Testing the textbook uncertainty estimate for a linear-plus-quadratic potential on the line

A particle on the line has H = −d²/dx² + V with V = x²/2 + |x| (ħ²/2m = 1). E₀ is its lowest energy. The kinetic energy here is at least (1/4)/⟨x²⟩. Let C be the minimum over s > 0 of F = 1/(4s²) + V(s). Prove or refute the claim E₀ ≥ C.

Bounds, including those on C, are rounded outwards (lower ones down, upper ones up). Gaps and percentages come from the rounded numbers as printed.

The ground state has no node, so work among even states. By symmetry all formulas are written for x > 0.

Jensen's inequality would settle it if V were convex in x², but x is concave in it. Here F = s²/2 + s + 1/(4s²), and
  s²(F − 13/9) = s⁴/2 + s³ − 13s²/9 + 1/4 = (s − 2/3)²(s²/2 + 5s/3 + 5/9) + 1/324 ≥ 0
while F(2/3) = 2/9 + 2/3 + 9/16 = 209/144 < 1.4514. So C is at most that, and at least 13/9 > 1.4444.

The state ψ = e^(−a²x²/2) has ⟨xⁿ⁺²⟩/⟨xⁿ⟩ = (n + 1)/(2a²) and ⟨x⟩ = 1/(√π·a), and kinetic energy a²/2. So ⟨H⟩ = a²/2 + 1/(4a²) + 1/(√π·a), which has a minimum near a = 1.02, and a = 1 gives E₀ ≤ 1/2 + 1/4 + 1/√π = 3/4 + 1/√π < 1.3142. That is less than C, so the claim is false.

A valid lower bound. For real W(x), integrating ‖ψ′ + Wψ‖² by parts gives H = A†A + U, with A = d/dx + W and U = V + W′ − W² (W(0) = 0 leaves no boundary term). As A†A ≥ 0, E₀ ≥ inf U, and a number lies under U if the difference can be written with no negative term. With W = ax, U = (1/2 − a²)x² + x + a, and inf U is largest near a = 0.707. For W = 2x/3,
  W′ = 2/3 and W² = 4x²/9
  U = x²/18 + x + 2/3
  U − 2/3 = x²/18 + x ≥ 0
so E₀ ≥ 2/3 > 0.6666.

So 0.6666 ≤ E₀ ≤ 1.3142, a gap of 49% of the zero-point energy. Numerically (uncertified) E₀ ≈ 1.31143. On the same scale the lower bound misses it by 49%, and the upper by 0.21%. C ≈ 1.45136 lies above the numerical E₀ by 11% of that scale.